Weighted clusters for the spin-1/2 Heisenberg model on a six-coordinated hexagonal net, J = (1, 1)

Spins 1/2 sit on an infinite six-coordinated hexagonal net. Its 3D cell has six sites (A1 to A6), and A4(−1,−1,0) is A4 shifted by (−1,−1,0) cells. Each cell's 18 bonds form two symmetry classes:
class 1, J₁ = 1: A1–A4(−1,−1,0), A1–A5, A2–A5(1,0,0), A2–A6, A3–A4, A3–A6(0,1,1) (making chains)
class 2, J₂ = 1: A1–A2, A1–A2(−1,−1,0), A1–A3, A1–A3(0,−1,0), A2–A3(0,0,−1), A2–A3(1,0,−1), A4–A5, A4–A5(1,0,0), A4–A6(0,0,1), A4–A6(1,1,1), A5–A6, A5–A6(0,1,0) (making separate nets)
H = Σ J Sᵢ·Sⱼ counts each bond once, with ħ = 1. Bound the ground-state energy per site, e.

Bounds are rounded outwards (lower ones down, upper ones up). Unless stated otherwise, gaps and percentages come from the printed numbers.

Let c₁, c₂ be the means of ⟨S·S⟩ over each class. Then e = c₁ + 2c₂. Adding angular momenta shows 2c₁ + 4c₂ ≥ −2 on a six-arm star (A1, A2, A3, A5, A3(0,−1,0), A2(−1,−1,0), A4(−1,−1,0)). Multiplying by 0.5 gives e ≥ −1.0000.

Any state bounds e from above. These repeat a unit along the given cell vectors, perhaps with commuting or disjoint gates on top, so that interval arithmetic can evaluate them on the infinite lattice.
optimized unit | repeated by | e ≤
18 unentangled spins | (1,0,0) (0,1,0) (0,0,3) | −0.5132
18 spins with 54 commuting gates exp(−iθSᶻSᶻ), one a bond, in local axes | (1,0,0) (0,1,0) (0,0,3) | −0.6567
one 16-site and one 8-site cluster | (1,2,0) (1,1,−2) (1,0,0) | −0.5950
one 16-site and one 8-site cluster joined by six 4-site gates | (1,2,0) (1,1,−2) (1,0,0) | −0.6387

For Anderson's cluster bound, spread one cell's total couplings, 6 for c₁ and 12 for c₂, over the matching terms in a cluster, to make an operator W. Averaged over its symmetry copies, ⟨W⟩ = 6e in the ground state, so e ≥ λ/6 for its lowest eigenvalue λ. The weights can be tuned, and other terms added with weights that cancel over equivalent places, since neither changes that average. These are five of 46 clusters tried with tuned weights, each the best trade-off of bound and simplicity in its size range, except III, picked as a weaker contrast:
I, a pentagon: A1, A2, A3(0,0,−1), A2(−1,0,0), A5
II, a pentagon with three of its 18 neighbours: A1, A2, A5(1,0,0), A4, A3, A5, A1(1,1,0), A6(0,0,1)
III, a square with six of its 16 neighbours: A1, A2, A6, A5, A4, A3(0,0,−1), A2(−1,0,0), A5(1,0,0), A3, A4(0,0,−1)
IV, A1 with its six neighbours and four further sites: A1, A5, A4(−1,−1,0), A3, A2(−1,−1,0), A2, A3(0,−1,0), A4, A5(0,−1,0), A6, A6(0,0,1)
V, A1 with its six neighbours and six further sites: A1, A5, A4(−1,−1,0), A3, A2(−1,−1,0), A2, A3(0,−1,0), A4, A5(0,−1,0), A6, A6(0,0,1), A4(0,−1,0), A5(1,0,0)

The table has certified lower bounds on e, with the number of free weights in brackets. The gap is from a row's best bound to the best trial state's energy, relative to that energy's magnitude, 0.6567.
cluster | sites | bonds by class | equal weights | tuned weights | added pair terms | added four-site terms | gap | seconds
I | 5 | 2+3 | −1.1667 | −1.1301 (3) | none free | none free | 72% | <0.1
II | 8 | 4+6 | −1.0750 | −0.9786 (8) | −0.8798 (17) | −0.8721 (62) | 33% | 0.3
III | 10 | 6+8 | −1.0878 | −1.0199 (5) | −0.9763 (11) | −0.9661 (38) | 47% | 0.6
IV | 11 | 6+10 | −1.0124 | −0.9226 (6) | −0.8030 (14) | −0.7933 (68) | 21% | 3
V | 13 | 8+12 | −0.9320 | −0.8886 (8) | −0.7976 (22) | not run | 21% | 3
On IV, tuned weights close 25% of the gap from −1.0124, added pair terms 34% and added four-site terms 2.7%. The 8 sites of II beat the 10 of III by 0.094.

Number the sites of V from 1 to 13. Each row's terms share its weight evenly.
for | terms | equal weight | mean in a ground state of that W | tuned weight
c₁ | 1–2, 1–3 | 1.5 | −0.134 | 2.7
c₁ | 4–8, 5–9 | 1.5 | −0.217 | 1.5
c₁ | 6–10, 7–11 | 1.5 | −0.120 | 0.96
c₁ | 6–13, 7–12 | 1.5 | −0.488 | 0.84
c₂ | 1–4, 1–5 | 2 | −0.326 | 3.02
c₂ | 1–6, 1–7 | 2 | −0.307 | 3.02
c₂ | 2–8, 3–9 | 2 | −0.337 | 1.83
c₂ | 2–10, 3–11 | 2 | −0.504 | 0.89
c₂ | 8–11, 9–10 | 2 | −0.349 | 1.89
c₂ | 8–13, 9–12 | 2 | −0.254 | 1.35
Equal weights let c₂ be −0.504 on 2–10 but −0.254 on the equivalent 8–13. Tuning gives these two terms the weights 0.45 and 0.68, and both means become −0.322 in a mixture of the tuned W's lowest states. For total Sᶻ = 1/2, 3/2, 5/2, 7/2, 9/2, W's lowest levels are −5.3326, −5.3326, −5.1324, −4.7807, −2.7493, and no other sector goes below the least of them. With these rounded weights, interval Cholesky factorization proves W ≥ −5.3327, so e ≥ −0.8888. The table's −0.8886 comes from a separate certificate, with the weights tuned to seven decimals.

That optimum still tells apart operators that the lattice makes equivalent. Added terms equalize the sets (a), (b) and (c) in turn, each the best of up to four tried, using six of the 14 further free weights.
set | added terms | mean just before its turn | weight
(a) | S·S on 1–10, 1–11 | 0.109 | −1.04
(a) | S·S on 2–4, 3–5 | 0.227 | 1.42
(a) | S·S on 6–8, 7–9 | −0.015 | −0.38
(b) | S·S on 1–8, 1–9 | 0.049 | 0.02
(b) | S·S on 2–6, 3–7 | 0.093 | 1.33
(b) | S·S on 4–11, 5–10 | −0.020 | −1.35
(c) | S·S on 2–11, 3–10 | 0.038 | −1.15
(c) | S·S on 4–6, 5–7 | 0.165 | 1.48
(c) | S·S on 8–10, 9–11 | 0.068 | −0.33
The ten earlier weights are now 4.84, 0.33, 0.78, 0.05, 5.72, 5.48, 0.18, 0.36, 0.18, 0.08. With this rounding, W ≥ −4.8656, so e ≥ −0.8110, a gain of 0.0778. With unrounded weights, the three steps bring 63.8%, 16.6% and 19.6% of the gain. The table's −0.7976 comes from a separate certificate, with all 22 free weights tuned to seven decimals.

The best lower bound is the table's entry for IV with added four-site terms, whose certificate isn't printed. So −0.7933 ≤ e ≤ −0.6567, which is 0.1435 to 0.2801 below the unentangled state's −0.5132. Diagonalizing 18 sites with periods (2,1,0) (1,2,0) (0,0,1) gives an uncertified −0.7248.
uncertified mean | optimum of cluster IV | best trial state | difference × coefficient in e
c₁ | −0.1661 | −0.0651 | 0.1010
c₂ | −0.3136 | −0.2959 | 0.0354
The last column adds up to 0.1364, which differs from cluster IV's gap of 0.1366 owing to rounding.

Retuning cluster V, without added terms, at other values of J₂ gives these bounds, beside its uncertified means:
J₂ | e ≥ | c₁ | c₂
0.25 | −0.5494 | −0.48 | −0.14
0.5 | −0.6328 | −0.44 | −0.19
0.75 | −0.7411 | −0.35 | −0.26
1.25 | −1.0580 | −0.18 | −0.35
1.5 | −1.2363 | −0.15 | −0.36
2 | −1.6019 | −0.13 | −0.37
Used as a trial state at another J₂, the original ground state has energy e + (2c₂)(J₂ − 1), which can't be below that row's bound. Since e ≤ −0.6567, J₂ = 2 gives c₂ ≥ (−1.6019 + 0.6567)/2 ≥ −0.473 and J₂ = 0.25 gives c₂ ≤ (−0.5494 + 0.6567)/(−1.5) ≤ −0.071.